A donor with mass ratio 2 in a magnetic field of 1.5, odd in z: finding a lower bound with a short, complete proof

An electron moves at distance r from a charge 1 fixed at the origin, and at distance ρ from the z axis. Its mass is 2 along z and 1 across, so throughout, the z terms of ∇² and of products of gradients are divided by 2. A magnetic field of strength 1.5 is parallel to z. In the symmetric gauge, and with spin left out, it adds 1.5²/8 times the squared distance from the axis. E is the lowest level with angular momentum 0 about the z axis that is odd in z. In the crystal's effective atomic units
  H = −∇²/2 + V, with V = 9ρ²/32 − 1/r.
A large variational calculation gives a computed E, which guides the searches but is not used in the proofs. The task is to prove a lower bound without a basis set, and to find an upper bound.

The configurations are 0 ≤ ρ ≤ r. The lowest state is unique and has no nodes beyond those that its symmetry forces, so it is χ times a function of r and ρ, where χ = z. As ∇²χ = 0, ∇²(χf) = χΔf, where Δf = ∇²f + 2∇χ·∇f/χ. Then
  |∇r|² = 1/2 + ρ²/(2r²), |∇ρ|² = 1, ∇r·∇ρ = ρ/r, Δr = 3/r − ρ²/(2r³), Δρ = 1/ρ.

The local energy of φ = χ exp(−S) is
  W = Hφ/φ = V + ΔS/2 − |∇S|²/2.
For any state ψ of this form, integration by parts gives ⟨ψ|H − W|ψ⟩ = ∫|∇ψ − ψ∇φ/φ|²/2 ≥ 0, so E ≥ inf W (Barta's inequality). Here S must be finite inside the region. It may have cusps, but no kink across a surface, which would add a delta function to W. To be checked by hand, the proof must be short, so allow at most 25 terms in the numerator of W minus a constant, as one fraction in r and ρ. Limits are for ε → 0⁺. Proved bounds are rounded outwards, the window comes from the printed bounds, and its percentage is rounded up.

A beam search adds simple terms to S one at a time, within that limit, with constants sized from the variational calculation. At each step it keeps up to three forms of S, judged by their gap to the computed E and the length of the numerator, and in all it tries about 140. The steps below retrace the start of the winning form, and show in hindsight that all but the last fall short of the final bound. Each new term is compared with others that are picked afterwards, from those that do clearly worse, or from the best few of those that are too long for the search.

Start with S = αr, for which
  W = (3α − 2)/(2r) − αρ²/(4r³) − α²/4 − α²ρ²/(4r²) + 9ρ²/32.
A search over simple configurations finds a few that bound inf W from above.
  At r = ε, ρ = 0 (at the origin, along the axis), εW tends to C₁ = 3α/2 − 1, which must not be negative.
  At r = 1/ε, ρ = 0 (far away, along the axis), W tends to W₁ = −α²/4.
So inf W ≤ W₁ + C₁/4 = −α²/4 + 3α/8 − 1/4 = −7/64 − (4α − 3)²/64. Whatever the coefficients, that is at most −0.1.

Some candidates for a term βf, with all the coefficients optimized (computed):
  f | terms in the numerator | best β | inf W
  ln(2 + r²) | 13 | 0.25 | −0.16
  rρ²/(2 + r²) | 32 | 0.67 | −0.16
  ρ | 7 | 0.13 | −0.06
  r² | 8 | no gain (meaning under about 1% of what is left to gain)
  ln(2 + ρ²) | 13 | 0.23 | −0.03
  ρ² | 6 | 0.12 | 0.00
  r/(1 + ρ²) | 24 | no gain
Another candidate within the limit, rρ²/(3 + r), does better at this step. But the winning form has f = ρ², for which Δf = 4, so that S = αr + βρ² and
  W = (3α − 2)/(2r) − αρ²/(4r³) + 2β − α²/4 − α²ρ²/(4r²) − 2αβρ²/r + (9 − 64β²)ρ²/32.
A search over simple configurations finds a few that bound inf W from above.
  At r = 1/ε, ρ = 0 (far away, along the axis), W tends to W₁ = 2β − α²/4.
  At r = 1, ρ = 1 (perpendicular to the axis), W is W₂ = −α²/2 − 2αβ − 2β² + 5α/4 + 2β − 23/32.
So inf W ≤ W₁/5 + 4W₂/5 = −9α²/20 − 8αβ/5 − 8β²/5 + α + 2β − 23/40 = 1/20 − (9α + 16β − 10)²/180 − (8β − 5)²/360. Whatever the coefficients, that is at most 0.05.

Some candidates for a term γf, with all the coefficients optimized (computed):
  f | terms in the numerator | best γ | inf W
  ρ²/r | 10 | −0.24 | 0.23
  ρ⁴/(r³(2 + r)) | 32 | −0.53 | 0.22
  ρ⁴/(1 + r)³ | 39 | −0.98 | 0.12
  ln(2 + ρ²) | 14 | −0.35 | 0.05
  ρ | 9 | no gain
Another candidate within the limit, rρ²/(1 + r), does better at this step. But the winning form has f = ρ²/r, for which Δf = 4/r − 6ρ²/r³ + 3ρ⁴/(2r⁵), so that S = αr + βρ² + γρ²/r.
The winning form has one more term, ρ⁶/r⁵, which raises inf W to about 0.296 (computed). But no short proof is found beyond this step, so stop here.
This step's optimum has α ≈ 0.992, β ≈ 0.241 and γ ≈ −0.244. To leave room to round the coefficients, aim for E ≥ 0.22. The best bound proved along the way is E ≥ 0.29, with S = 103r/100 + 7ρ²/25 − 27ρ²/(100r) − 3ρ⁶/(50r⁵), but its proof is not short enough to check by hand.

Round the coefficients to fractions one at a time, optimizing the rest again. Repeat with larger denominators, and keep the shortest proof found. With S = 59r/60 + 7ρ²/30 − 7ρ²/(30r),
  ∂S/∂r = 59/60 + 7ρ²/(30r²)
  ∂S/∂ρ = 7ρ/15 − 7ρ/(15r)
  ΔS = 121/(60r) + 109ρ²/(120r³) − 7ρ⁴/(20r⁵) + 14/15
Multiply W − 0.22 by D = 14400r⁶, which is positive, one part at a time:
  D(V − 0.22) = −14400r⁵ − 3168r⁶ + 4050r⁶ρ²
  DΔS/2 = 14520r⁵ + 6540r³ρ² − 2520rρ⁴ + 6720r⁶
  D|∇S|²/2 = (59r² + 14ρ²)²(r² + ρ²) + 112r²ρ²(59r² + 14ρ²)(r − 1) + 1568r⁴ρ²(r − 1)²
    = 3481r⁶ + 93r⁴ρ² + 280r²ρ⁴ + 196ρ⁶ + 3472r⁵ρ² + 1568r³ρ⁴ + 1568r⁶ρ²
  N = D(W − 0.22) = 120r⁵ + 6540r³ρ² − 2520rρ⁴ + 71r⁶ − 93r⁴ρ² − 280r²ρ⁴ − 196ρ⁶ − 3472r⁵ρ² − 1568r³ρ⁴ + 2482r⁶ρ²
Take out squares, and factors that can't be negative in any configuration:
  N = 400r³ρ²(3 − 2r)² + ρ²(7 − 5r)²(80r⁴ + 17r²ρ² + ρ⁴) + 50rρ²(2ρ² − 3r)² + (30r³ + 2520rρ² + 758r²ρ² + 245ρ⁴ + 508r³ρ² + 130rρ⁴ + 450r⁴ρ² + 25r²ρ⁴)(r² − ρ²) + 90r⁵ + 71r⁶ + 29r⁴ρ² + 20r⁵ρ² + 32r⁶ρ²
In the final forms, every term is a product of squares and of factors that are nonnegative in the allowed ranges, so W ≥ 0.22 everywhere, and E ≥ 0.22.

For an upper bound, try ψ = χP exp(−S), with S = αr and P a polynomial. With the parameters optimized (computed), a constant polynomial gives 0.412.
For one more term in it, eight candidates are tried. The best, and a few of those that do clearly worse, would give:
  r²: 0.368
  r: 0.375
  r² − ρ²: 0.393
  r⁴: 0.396
  r³: 0.376
Keep r².
The other seven are tried for the next term, and are listed in the same way:
  r³: 0.367
  rρ²: 0.347
  ρ⁴: 0.353
  r: 0.368
  r² − ρ²: 0.363
Keep rρ².

Take S = 2r and P = 5 + 7r² − 2rρ². By the variational principle E ≤ ⟨WP² + |∇P|²/2⟩/⟨P²⟩, where ⟨X⟩ is the mean of X with weight |χ|² exp(−2S). Here
  W = V + ΔS/2 − |∇S|²/2 = 2/r − ρ²/(2r³) − 1 − ρ²/r² + 9ρ²/32
  P² = 25 + 70r² − 20rρ² + 49r⁴ − 28r³ρ² + 4r²ρ⁴
  |∇P|²/2 = 49r² + 49ρ² − 70rρ² − 14ρ⁴/r + 8r²ρ² + ρ⁶/r² + 9ρ⁴
Averaged over directions with weight |χ|², ρ² → 2r²/5, ρ⁴ → 8r⁴/35 and ρ⁶ → 16r⁶/105. The radial integral has the weight r⁴, with r from 0 to ∞. Every integrand is then a polynomial times an exponential, and ∫rⁿ exp(−kr) = n!/kⁿ⁺¹.
With the exact means, ⟨P²⟩ = 5119/16 and ⟨WP² + |∇P|²/2⟩ ≈ 111.3, which proves E ≤ 0.348.

Together, 0.22 ≤ E ≤ 0.348, a window of 0.128. The continuum for this symmetry starts at 0.75, so the state is bound, and the window is at most 32% of its binding energy.